Weighted clusters for the transverse-field Ising ferromagnet on a four-coordinated trigonal net, J = (−1, −1), h = 3

Spins 1/2 with Pauli matrices X, Y, Z sit on an infinite four-coordinated trigonal net. Its 3D cell has three sites (A1 to A3), and A3(0,0,−1) is A3 shifted by (0,0,−1) cells. Each cell's six bonds form two symmetry classes:
class 1, J₁ = −1: A1–A2, A1–A3, A2–A3(0,0,−1) (making chains)
class 2, J₂ = −1: A1–A2(0,1,0), A1–A3(1,1,1), A2–A3(1,0,−1) (making chains)
H = Σ J ZᵢZⱼ − h Σ Xᵢ counts each bond once, with h = 3. Bound the ground-state energy per site, e.

Bounds are rounded outwards (lower ones down, upper ones up), and a tiny safety margin can shift even round values. Unless stated otherwise, gaps and percentages come from the printed numbers.

Let z₁, z₂ be the means of ⟨ZZ⟩ over each class and x that of ⟨X⟩ over the sites. Then e = −z₁ − z₂ − 3x. A site's X term anticommutes with its half of its bonds, of norm 2. Their squares add, so e ≥ −√(3² + 2²) ≥ −3.6056.

Any state bounds e from above. These repeat a unit along the given cell vectors, perhaps with commuting or disjoint gates on top, so that interval arithmetic can evaluate them on the infinite lattice.
optimized unit | repeated by | e ≤
three unentangled spins | (1,0,0) (0,1,0) (0,0,1) | −3.125 + 10⁻⁶
three spins with 6 commuting gates exp(−iθSᶻSᶻ), one a bond, in local axes | (1,0,0) (0,1,0) (0,0,1) | −3.1802
one 15-site cluster | (1,2,0) (1,0,1) (0,1,2) | −3.1542
one 15-site cluster joined by three 4-site and one 3-site gate | (1,2,0) (1,0,1) (0,1,2) | −3.1791

For Anderson's cluster bound, spread one cell's total couplings, −3 for z₁, −3 for z₂ and −9 for x, over the matching terms in a cluster, to make an operator W. Averaged over its symmetry copies, ⟨W⟩ = 3e in the ground state, so e ≥ λ/3 for its lowest eigenvalue λ. The weights can be tuned, and other terms added with weights that cancel over equivalent places, since neither changes that average. These are five of 38 clusters tried with tuned weights, each the best trade-off of bound and simplicity in its size range, except IV, picked as a weaker contrast:
I, A1 with its four neighbours: A1, A2, A3, A2(0,1,0), A3(1,1,1)
II, a class-1 bond with its six neighbours: A1, A2, A3, A3(0,0,−1), A1(0,−1,0), A2(0,1,0), A3(1,0,−1), A3(1,1,1)
III, A1 with its four neighbours and six further sites: A1, A2, A3, A2(0,1,0), A3(1,1,1), A2(0,0,1), A3(0,0,−1), A1(0,−1,0), A1(−1,−1,−1), A2(−1,0,1), A3(1,0,−1)
IV, a 9-site ring with two of its 18 neighbours: A1, A2, A3(0,0,−1), A2(−1,0,0), A3(−1,0,−1), A1(−1,0,−1), A3(0,1,0), A1(0,1,0), A2(0,1,0), A3, A1(0,0,−1)
V, A1 with its four neighbours and eight further sites: A1, A2, A3, A2(0,1,0), A3(1,1,1), A2(0,0,1), A3(0,0,−1), A1(0,−1,0), A1(−1,−1,−1), A2(0,1,2), A3(1,1,−1), A2(−1,0,1), A3(1,0,−1)

The table has certified lower bounds on e, with the number of free weights in brackets. The gap is from a row's best bound to the best trial state's energy, relative to that energy's magnitude, 3.1802.
cluster | sites | bonds by class | equal weights | tuned weights | added pair terms | added three-site terms | gap | seconds
I | 5 | 2+2 | −3.4436 | −3.3002 (2) | none free | none free | 3.8% | 0.1
II | 8 | 3+4 | −3.4256 | −3.2602 (5) | −3.2510 (15) | −3.2509 (47) | 2.2% | 0.7
III | 11 | 4+6 | −3.4251 | −3.2446 (8) | −3.2350 (41) | not run | 1.7% | 3
IV | 11 | 8+3 | −3.4159 | −3.3192 (9) | −3.2976 (47) | not run | 3.7% | 7
V | 13 | 4+8 | −3.4515 | −3.2386 (10) | −3.2220 (48) | not run | 1.3% | 51
On V, tuned weights close 78% of the gap from −3.4515 and added pair terms 6.1%. The 8 sites of II beat the 11 of IV by 0.0467.

Number the sites of III from 1 to 11. Each row's terms share its weight evenly.
for | terms | equal weight | mean in a ground state of that W | tuned weight
z₁ | 1–2, 1–3 | −1.5 | 0.600 | −2.4
z₁ | 2–7, 3–6 | −1.5 | 0.507 | −0.6
z₂ | 1–4, 1–5 | −1 | 0.388 | −1.4
z₂ | 2–8, 3–9 | −1 | 0.379 | −0.8
z₂ | 2–11, 3–10 | −1 | 0.379 | −0.8
x | 1 | −9/11 | 0.622 | −3.4
x | 2, 3 | −18/11 | 0.652 | −3.8
x | 4, 5 | −18/11 | 0.914 | −0.7
x | 6, 7 | −18/11 | 0.850 | −0.3
x | 8, 9 | −18/11 | 0.919 | −0.4
x | 10, 11 | −18/11 | 0.919 | −0.4
Equal weights let x be 0.622 on site 1 but 0.919 on the equivalent site 10. Tuning gives these two terms the weights −3.4 and −0.20, and both means become 0.861 in a mixture of the tuned W's lowest states. With these rounded weights, interval Cholesky factorization proves W ≥ −9.7342, so e ≥ −3.2448. The table's −3.2446 comes from a separate certificate, with the weights tuned to seven decimals.

That optimum still tells apart operators that the lattice makes equivalent. Added terms equalize the sets (a) and (b) in turn, each the best of up to four tried, using four of the 33 further free weights.
set | added terms | mean just before its turn | weight
(a) | Z₁Z₁₀, Z₁Z₁₁ | 0.228 | −0.27
(a) | Z₂Z₅, Z₃Z₄ | 0.266 | 0.15
(a) | Z₇Z₈, Z₆Z₉ | 0.350 | 0.12
(b) | Z₁Z₈, Z₁Z₉ | 0.240 | −0.27
(b) | Z₂Z₄, Z₃Z₅ | 0.273 | 0.15
(b) | Z₇Z₁₁, Z₆Z₁₀ | 0.333 | 0.12
The eleven earlier weights are now −2.36, −0.64, −1.77, −0.61, −0.62, −4.27, −3.17, −0.77, −0.07, −0.36, −0.36. With this rounding, W ≥ −9.7103, so e ≥ −3.2368, a gain of 0.008. With unrounded weights, the two steps bring 62% and 38% of the gain. The table's −3.2350 comes from a separate certificate, with all 41 free weights tuned to seven decimals.

The best lower bound is the table's entry for V with added pair terms, whose certificate isn't printed. So −3.2220 ≤ e ≤ −3.1802, which is 0.0552 to 0.0970 below the unentangled state's −3.125. Quantum Monte Carlo on 1080 sites at temperature 1/10 gives an uncertified −3.1877 ± 0.0007, 82% of the way from the lower bound to the upper.
uncertified mean | optimum of cluster V | best trial state | difference × coefficient in e
z₁ | 0.3208 | 0.3485 | −0.0277
z₂ | 0.3204 | 0.3485 | −0.0281
x | 0.8602 | 0.8277 | 0.0975
The last column adds up to 0.0417, which differs from cluster V's gap of 0.0418 owing to rounding.

Retuning cluster III, without added terms, at other values of h gives these bounds, beside its uncertified means:
h | e ≥ | z₁ | z₂ | x
0 | −2.0001 | 1.00 | 1.00 | 0.00
1 | −2.1261 | 0.94 | 0.94 | 0.25
2 | −2.5205 | 0.71 | 0.71 | 0.55
4 | −4.1581 | 0.18 | 0.19 | 0.95
5 | −5.1184 | 0.13 | 0.14 | 0.97
7 | −7.0797 | 0.08 | 0.09 | 0.99
Used as a trial state at another h, the original ground state has energy e + (−x)(h − 3), which can't be below that row's bound. Since e ≤ −3.1802, h = 5 gives x ≤ (−5.1184 + 3.1802)/(−2) ≤ 0.970 and h = 2 gives x ≥ (−2.5205 + 3.1802)/1 ≥ 0.659.